Bazley's bounds for two electrons on a sphere

Two electrons on the surface of a sphere in ℝ³ have H = −½(∇₁² + ∇₂²) + V, with V = 0.8/r along the chord r, for unit radius. For a radius of 0.8 bohr the energy is E/0.64 hartree. E is the second level of symmetry ³D°, whose states are functions of r times (x₁y₂ − x₂y₁)(z₁ + z₂) + (x₁z₂ − x₂z₁)(y₁ + y₂).

Bounds are rounded outwards (lower ones down, upper ones up). Gaps and other percentages come from the printed numbers.

Write the state as f(r) times the free state with orbital momenta 1 and 2. On f, H = 4 + K + V, and means ⟨…⟩ have the weight r³(4 − r²)² on [0, 2]. Here Krᵏ = ¼k(k + 8) rᵏ − k(k + 2) rᵏ⁻², so Kr² = −8 + 5r² and Kr⁴ = −24r² + 12r⁴. ⟨Krᵏ⟩ = 0 and ⟨r⟩ = 128/105 give ⟨r⁻¹⟩ = 32/35, ⟨r²⟩ = 8/5, ⟨r³⟩ = 512/231, ⟨r⁴⟩ = 16/5, ⟨r⁵⟩ = 2048/429, ⟨r⁶⟩ = 256/35, ⟨r⁷⟩ = 8192/715, ⟨r⁸⟩ = 128/7 and ⟨r⁹⟩ = 32768/1105.

K has eigenfunctions f₀ = 1, f₁ = 1 − (5/8)r² and f₂ = 1 − (3/2)r² + (7/16)r⁴, at 0, 5 and 12, and ⟨f₁²⟩ = ⟨1 − (5/4)r² + (25/64)r⁴⟩ = 1 − 2 + 5/4 = 1/4 and ⟨f₂²⟩ = ⟨1 − 3r² + (25/8)r⁴ − (21/16)r⁶ + (49/256)r⁸⟩ = 1 − 24/5 + 10 − 48/5 + 7/2 = 1/10. If P projects on the first n, Schwarz's inequality gives Bazley's V ≥ P(PV⁻¹P)⁻¹P. K plus this smaller operator is an n × n matrix with all other levels untouched, so its levels are lower bounds. V⁻¹ = r/0.8 needs
⟨f₀|r|f₀⟩ = ⟨r⟩ = 128/105
⟨f₀|r|f₁⟩ = ⟨r − (5/8)r³⟩ = 128/105 − 320/231 = −64/385
⟨f₁|r|f₁⟩ = ⟨r − (5/4)r³ + (25/64)r⁵⟩ = 128/105 − 640/231 + 800/429 = 224/715
⟨f₀|r|f₂⟩ = ⟨r − (3/2)r³ + (7/16)r⁵⟩ = 128/105 − 256/77 + 896/429 = −256/15015
⟨f₁|r|f₂⟩ = ⟨r − (17/8)r³ + (11/8)r⁵ − (35/128)r⁷⟩ = 128/105 − 1088/231 + 256/39 − 448/143 = −128/2145
⟨f₂|r|f₂⟩ = ⟨r − 3r³ + (25/8)r⁵ − (21/16)r⁷ + (49/256)r⁹⟩ = 128/105 − 512/77 + 6400/429 − 10752/715 + 6272/1105 = 1536/12155.
Normalized, V⁻¹ ≈ [[1.524, −0.4156, −0.06739], [−0.4156, 1.566, −0.4718], [−0.06739, −0.4718, 1.580]], which is inverted before rounding.
For n = 2, inverting and adding K gives [[0.707, 0.188], [0.188, 5.688]], with second eigenvalue 3.1975 + √(2.4905² + 0.188²) ≈ 5.695 < 12, so E − 4 ≥ 5.695.
For n = 3, inverting and adding K gives [[0.7206, 0.2202, 0.0965], [0.2202, 5.7688, 0.2390], [0.0965, 0.2390, 12.7086]], with second eigenvalue 5.770 < 21, so E − 4 ≥ 5.769.

From above, ⟨1/r − (5/8)r⟩ = 32/35 − 16/21 = 16/105 and ⟨1/r − (5/4)r + (25/64)r³⟩ = 32/35 − 32/21 + 200/231 = 296/1155 give the Ritz matrix [[0.731, 0.244], [0.244, 5.820]], with second eigenvalue 3.2755 + √(2.5445² + 0.244²) ≈ 5.832. Here are the bounds on E − 4, with gaps relative to V's shift of this level, about 0.812.
n | lower | upper | gap
2 | 5.695 | 5.832 | 17%
3 | 5.769 | 5.816 | 5.8%
4 | 5.791 | 5.813 | 2.7%
8 | 5.8082 | 5.8119 | 0.46%
16 | 5.81123 | 5.81180 | 0.070%
32 | 5.811705 | 5.811784 | 0.0097%
The last step divides the gap by 0.070/0.0097 ≈ 7.2 ≈ 2^2.8, and 99% of the rest is the lower bound's, measured from the middle of the final enclosure. Even functions miss the cusp f′(0)/f(0) = 4/15. Inner projections and Rayleigh–Ritz on 6 powers of r, odd ones included (20 ms), give 5.811783176 ≤ E − 4 ≤ 5.811783207. Altogether 9.811783176 ≤ E ≤ 9.811783207.